Three lower bounds compared for a particle on the 4-sphere

(a) A particle on the unit 4-sphere has H = −∇² + V with V = (1/2) cos θ − (1/2) cos²θ (ħ²/2m = 1), where θ is the angle from a pole. E₀ is its lowest energy. Bound E₀ by a solvable potential, by a factorization and by Temple's inequality.
(b) As in (a), with V = (1/2) cos θ − 2 cos²θ.

Bounds are rounded outwards (lower ones down, upper ones up), and energy variances are rounded up. Gaps, percentages and ratios of misses come from the rounded numbers as printed.

(a) The ground state has no node, so work among functions of θ alone. Here ∇²ψ = ψ″ + 3ψ′ cot θ, with weight sin³θ. With c = cos θ ∈ [−1, 1], V = c/2 − c²/2.

Without V, level n is n(n + 3). Since
  V + 1 = −c²/2 + c/2 + 1 = (c + 1)(1 − c/2) ≥ 0
min–max gives E₀ ≥ −1.

For real W(θ), integrating ‖ψ′ + Wψ‖² by parts gives H = A†A + U, with A = d/dθ + W and U = V + div W − W², where div W = W′ + 3W cot θ. As A†A ≥ 0, E₀ ≥ inf U, and a number lies under U if the difference can be written with no negative term. With W = ac sin θ, U = a²c⁴ + (−a² + 5a − 1/2)c² + c/2 − a, and inf U is largest near a = 0.213. For W = (c/4) sin θ,
  div W = 5c²/4 − 1/4 and W² = c²/16 − c⁴/16
  U = c⁴/16 + 11c²/16 + c/2 − 1/4
  U + 7/20 = c⁴/16 + 11c²/16 + c/2 + 1/10 = (5/8)(c + 2/5)² + c⁴/16 + c²/16 ≥ 0
so E₀ ≥ −7/20 = −0.35.

Let E₁ be the next level in this sector. Without V, level n is n(n + 3). Since
  V + 1 = −c²/2 + c/2 + 1 = (c + 1)(1 − c/2) ≥ 0
min–max gives E₁ ≥ 4 − 1 = 3. If E₁ ≥ ρ, then (H − E₀)(H − ρ) ≥ 0, so a state of mean energy η < ρ and variance σ² gives Temple's bounds η − σ²/(ρ − η) ≤ E₀ ≤ η.

For ψ = 1 − c/8 + c²/16, Hψ = −c⁴/32 + 3c³/32 + c²/16 − 1/8. Averaging over the normalized measure, ⟨cⁿ⁺²⟩/⟨cⁿ⟩ = (n + 1)/(n + 5) and odd moments vanish, so ⟨c²⟩ = 1/5, ⟨c⁴⟩ = 3/35, ⟨c⁶⟩ = 1/21 and ⟨c⁸⟩ = 1/33. Then
  ‖ψ‖² = ⟨c⁴/256 − c³/64 + 9c²/64 − c/4 + 1⟩ = 3/8960 + 9/320 + 1 = 1843/1792
  (ψ, Hψ) = ⟨−c⁶/512 + 5c⁵/512 − 5c⁴/128 + 11c³/128 + 7c²/128 + c/64 − 1/8⟩ = −1/10752 − 3/896 + 7/640 − 1/8 = −6317/53760
  ‖Hψ‖² = ⟨c⁸/1024 − 3c⁷/512 + 5c⁶/1024 + 3c⁵/256 + 3c⁴/256 − 3c³/128 − c²/64 + 1/64⟩ = 1/33792 + 5/21504 + 9/8960 − 1/320 + 1/64 = 1163/84480
so η = (−6317/53760)/(1843/1792) = −6317/55290 and σ² = (1163/84480)/(1843/1792) − (6317/55290)² < 0.000333. Thus E₀ ≥ −6317/55290 − 0.000333/(3 + 6317/55290) > −0.114360.

So −0.114360 ≤ E₀ ≤ −0.114252, a gap of 0.012% of the zero-point energy (0.886). Numerically (uncertified) E₀ ≈ −0.1143003. On the same scale the lower bounds −1.000000, −0.350000 and −0.114360 miss it by 100%, 27% and 0.0067%, and the upper by 0.0055%. Here Temple's inequality comes 0.2356997/0.0000597 ≈ 3948 times closer than the factorization.

(b) With c = cos θ ∈ [−1, 1], V = c/2 − 2c².

Without V, level n is n(n + 3). Since
  V + 5/2 = −2c² + c/2 + 5/2 = (c + 1)(5/2 − 2c) ≥ 0
min–max gives E₀ ≥ −5/2.

With W = (bc + a) sin θ, U = b²c⁴ + 2abc³ + (a² − b² + 5b − 2)c² + (−2ab + 4a + 1/2)c − a² − b, and inf U is largest near a = −0.148 and b = 0.416. For W = (5c/12 − 7/48) sin θ,
  div W = 25c²/12 − 7c/12 − 5/12 and W² = −25c⁴/144 + 35c³/288 + 39c²/256 − 35c/288 + 49/2304
  U = 25c⁴/144 − 35c³/288 − 53c²/768 + 11c/288 − 1009/2304
  U + 581/1280 = (c + 2/5)²[(25/144)(c − 3/4)² + 5/2304] + 3c²/256 ≥ 0
so E₀ ≥ −581/1280 > −0.454.

Without V, level n is n(n + 3). Since
  V + 5/2 = −2c² + c/2 + 5/2 = (c + 1)(5/2 − 2c) ≥ 0
min–max gives E₁ ≥ 4 − 5/2 = 3/2.

For ψ = 1, Hψ = c/2 − 2c². Averaging over the normalized measure, ⟨cⁿ⁺²⟩/⟨cⁿ⟩ = (n + 1)/(n + 5) and odd moments vanish, so ⟨c²⟩ = 1/5 and ⟨c⁴⟩ = 3/35. Then
  (ψ, Hψ) = ⟨−2c² + c/2⟩ = −2/5
  ‖Hψ‖² = ⟨4c⁴ − 2c³ + c²/4⟩ = 12/35 + 1/20 = 11/28
so η = −2/5 and σ² = 11/28 − (2/5)² = 163/700. Thus E₀ ≥ −2/5 − (163/700)/(3/2 + 2/5) = −139/266 > −0.523.

So −0.454 ≤ E₀ ≤ −0.400, a gap of 2.6% of the zero-point energy (2.07). Numerically (uncertified) E₀ ≈ −0.4347. On the same scale the lower bounds −2.500, −0.454 and −0.523 miss it by 100%, 0.93% and 4.3%, and the upper by 1.7%. Here the factorization comes 0.0883/0.0193 ≈ 4.6 times closer than Temple's inequality.